One proton and three neutrons in the 0d5/2 shell with J = 0 and J = 2 pairing: bounds on the lowest I = 1, T = 1 level

One proton and three neutrons occupy one j = 5/2 orbit, a finite basis of 12 states, as in the simplest model of ²⁰F on a ¹⁶O core. In MeV,
H = −n₀ − 0.25 n₂,
where n_J counts the pairs of angular momentum J = 0, …, 5 (isospin 1 for even J, 0 for odd). Bound E, the lowest of the two levels with total spin I = 1 and isospin T = 1.

Bounds are rounded outwards (lower ones down, upper ones up). Gaps and percentages come from the printed numbers.

⟨H⟩ depends only on the mean n_J ≥ 0, so minimizing it under any conditions that every state obeys bounds E from below. There are 4·3/2 = 6 pairs, so E ≥ 6·(−1) = −6. Written as a sum over pairs, T² fixes Y = n₀ + n₂ + n₄ at T(T + 1)/2 + 3·4·2/8 = 4. Likewise I² fixes X = 2 n₁ + 6 n₂ + 12 n₃ + 20 n₄ + 30 n₅ at I(I + 1) + 4·2·j(j + 1) = 2 + 70 = 72. These sum rules give −3.4000, at n₀ = 17/5, n₄ = 3/5 and n₅ = 2.

The square of the rank-k multipole operator (k = 2, …, 5) can't be negative. Recoupled into pairs, it is G_k = 4 + 2 Σ R_k(J) n_J ≥ 0, with R_k(J) = −6(−1)^J{5/2 5/2 J; 5/2 5/2 k} (a 6j symbol). The isovector one (k ≥ 1) is G′_k = 12 + 2 (Σ_(J even) − 3 Σ_(J odd)) R_k(J) n_J ≥ 0. The SO(5) quasi-spin Casimir gives n₀ = [(4 − v)(14 − v)/4 + t(t + 1) − 2]/6 at seniority v and reduced isospin t. State counting allows (v, t) = (2, 0) and (4, 1), with n₀ = 2/3 and 0, so n₀ ≤ 2/3.

Of these 10 inequalities the minimum violates four. Each step imposes the violated one that raises the bound most.
1. Imposing n₀ ≤ 2/3 gives E ≥ −1.5000, at n₀ = 2/3, n₂ = 10/3, n₃ = 4/9 and n₅ = 14/9. In its place, G₅ (which was −2.8) would give −2.4505, G₃ (which was −2.9) would give −2.8840 and G′₁ (which was −3.2) would give −3.0500.
Now all 10 hold. The linear program's multipliers give a certificate, in which no term after the first is negative in this sector. Using Σ n_J = 6,
H = −1.5 + 0.25 n₄ + 0.75 (2/3 − n₀) − 0.25 (Y − 4) ≥ −1.5.
Leaving out one group at a time, the linear program falls to −2.2338 without seniority, and can spare the G′_k, the even-rank G_k or the odd-rank G_k.

Trial states in this sector bound E from above. One of greatest G₂, with n_J ≈ 0.38, 0.94, 2.21, 0.19, 1.42, 0.88, gives E ≤ −0.9273. The best I = 1, T = 1 vector in 15 determinants (20 ms), with n_J ≈ 0.56, 1.06, 1.56, 0.29, 1.88, 0.65, gives E ≤ −0.9491. The best vector's excess of 0.5509 MeV over −1.5000 comes from the certificate's terms (multiplier times value in the unrounded state), led by 0.25·1.88 for n₄ (85%) and 0.75·0.108 for (2/3 − n₀) (15%).

For O of the form a†a†a† (T1) or a†a†a (T2), the three-body terms of O†O + OO† ≥ 0 cancel, which leaves 25 matrix conditions on the n_J, of size ≤ 6. Step 1 violates four, above all T2 at rank 5/2 and isospin 1/2. That one implies −9 n₀ + 38 n₁ − 2 n₂ + 11 n₃ + 7 n₄ − 2 n₅ ≥ 0, where step 1 has −11, and this cut alone gives −1.4549. With all 25, a minimum (uncertified) has n_J ≈ 0.67, 0.58, 2.75, 0.00, 0.58, 1.42.
conditions | E ≥ | gap | time
sum rules | −3.4000 | 245% | <1 ms
linear program | −1.5000 | 55% | 1 ms
+ T1 | −1.5000 | 55% | 20 ms
+ T2 | −1.3554 | 41% | 50 ms
Gaps to the upper bound are shares of the 1 MeV spread of the pair energies. So −1.3554 ≤ E ≤ −0.9491 MeV, with the lower bound from the T2 row, whose own certificate isn't printed.

Nearby spins have these numbers of levels, two lower bounds and upper bound.
I | levels | linear program | + T1, T2 | E ≤
1 | 2 | −1.5000 | −1.3554 | −0.9491
2 | 2 | −1.6786 | −1.5611 | −1.3841
3 | 3 | −1.3840 | −1.2821 | −1.0290
4 | 2 | −1.4911 | −1.3845 | −1.2148
5 | 2 | −1.1429 | −1.0563 | −0.9472
6 | 1 | −0.5000 | −0.4413 | −0.2857
7 | 1 | −0.2500 | −0.2281 | −0.1607
The lowest T = 1 level lies at or below −1.3841. Run on all 7 possible spins, the linear program leaves I = 1, 2 or 4 for it, the least bound among the rest being −1.3840 at I = 3. Adding T1 and T2 leaves I = 2 or 4, the least bound among the rest being −1.3554 at I = 1.